The mean square radius and mean inverse square radius of the relative motion of two trapped electrons, for l = 2

One particle moves in the 3D continuum with H = −½∇² + V, where V = 1/r + r²/2. Its lowest state with angular momentum l = 2 is ψ, with energy E₀. Enclose the mean square radius ⟨r²⟩ and the mean inverse square radius ⟨1/r²⟩, using trial functions that are r² exp(−κr) times a polynomial of n terms. Bounds are rounded outwards. Widths are taken from the printed bounds; other table entries, intermediate steps and diagnostics use unrounded values.

The bound τ is rounded up, except where it multiplies another number. The table's energies E and the margin after “within” are rounded up too.

Dropping the repulsion leaves an oscillator, so the second l = 2 level is at least β = 11/2.

Take the radial trial function φ = g = r² exp(−7r/4). Averages over the density g²r² are [rᵏ] = (k + 6)!/(720×(7/2)ᵏ). Hφ = hg, with h = 25/(4r) − 49/32 + r²/2. So E = [h] = 175/48 − 49/32 + 16/7 = 2957/672 ≈ 4.4003, and [h²] = 6125/384 − 8575/768 + 2401/1024 + 25/2 − 7 + 2880/343 = 7385139/351232 ≈ 21.0264, which before rounding leaves the variance σ² ≈ 1.6638. By Temple and Eckart, φ's angle to ψ has tan θ ≤ τ = σ/(β − E) = 1.2899/1.0997 ≈ 1.173.

A small angle alone does not bound an unbounded A. But expanding ⟨ψ|A|φ⟩ about either state shows that their means differ by at most τ(Δ + Δ_ψ), where Δ and Δ_ψ are the standard deviations of A in φ and ψ. For A = r², φ has ⟨A⟩ = 32/7 ≈ 4.571 and ⟨A²⟩ = 11520/343, so Δ = 3.562. The gap limits ψ's spread: Aψ's excited part has the energy ½⟨A′²⟩, so Δ_ψ² ≤ ⟨A′²⟩/(2(β − E)) = 1.819⟨r²⟩. The unknown X = ⟨r²⟩ then obeys X ≤ 8.749 + 1.582√X, so X ≤ 14.85. From below, A ≥ 0 is enough (Weinhold): ⟨A⟩ ≥ ⟨ψ|A|φ⟩²/4.571 ≥ (4.571 − 1.173×3.562)²/(4.571(1 + τ²)) ≈ 0.01425.

For A = 1/r², Hardy's inequality for l = 2 gives A ≤ 8T/25. As V ≥ 0, the kinetic energy obeys T ≤ H. The error δ = φ − ψ cos θ has ‖δ‖² ≤ τ²/(1 + τ²) = 0.5792 and, by Temple, ⟨δ|H − E₀|δ⟩ = E − E₀ ≤ σ²/(β − E) = 1.513. So ⟨δ|T|δ⟩ ≤ (1.51 + 0.579×4.400) < 4.07. In φ, ⟨A⟩ = 49/120 ≈ 0.4083, and since √⟨A⟩ is a norm, cos θ √⟨A⟩ in ψ is within 1.14 of 0.6390. That gives [0.00, 7.52].

Each row takes the round κ with the least τ, in a range set by a numerical estimate of ⟨r⟩, with round coefficients up to n = 2 and Ritz vectors beyond, all evaluated in exact rationals. The times leave out the search:
n | κ | ms | E | σ | τ | ⟨r²⟩ in φ | in ψ | ⟨1/r²⟩ in φ | in ψ
1 | 7/4 | 0.3 | 4.40030 | 1.29 | 1.18 | 4.571 | [0.0, 14.9] | 0.4083 | [0.00, 7.52]
2 | 5/2 | 0.5 | 4.17369 | 0.673 | 0.508 | 3.803 | [1.33, 6.70] | 0.4070 | [0.00, 1.99]
3 | 3 | 1 | 4.11814 | 0.405 | 0.293 | 3.971 | [2.49, 5.50] | 0.3623 | [0.05, 1.05]
4 | 7/2 | 2 | 4.10008 | 0.261 | 0.187 | 3.885 | [3.00, 4.79] | 0.3615 | [0.127, 0.740]
6 | 7/2 | 2 | 4.08783 | 0.0812 | 0.0575 | 3.806 | [3.56, 4.06] | 0.3606 | [0.274, 0.460]
8 | 13/3 | 4 | 4.08729 | 0.0242 | 0.0172 | 3.801 | [3.73, 3.88] | 0.3605 | [0.333, 0.389]
12 | 13/3 | 7 | 4.08723 | 0.00162 | 0.00115 | 3.8006 | [3.7960, 3.8056] | 0.3605 | [0.3586, 0.3624]

The last intervals are 0.25% and 1.1% of their middles wide. Finite differences (uncertified) give ⟨r²⟩ = 3.801 and ⟨1/r²⟩ = 0.3605, and the rest of the spectrum from 6.05, so β keeps 72% of the gap. The worked φ's true tan θ is 0.28, against 1.2. For ⟨r²⟩, the true Δ_ψ is 1.97, against the last row's bound of 2.33.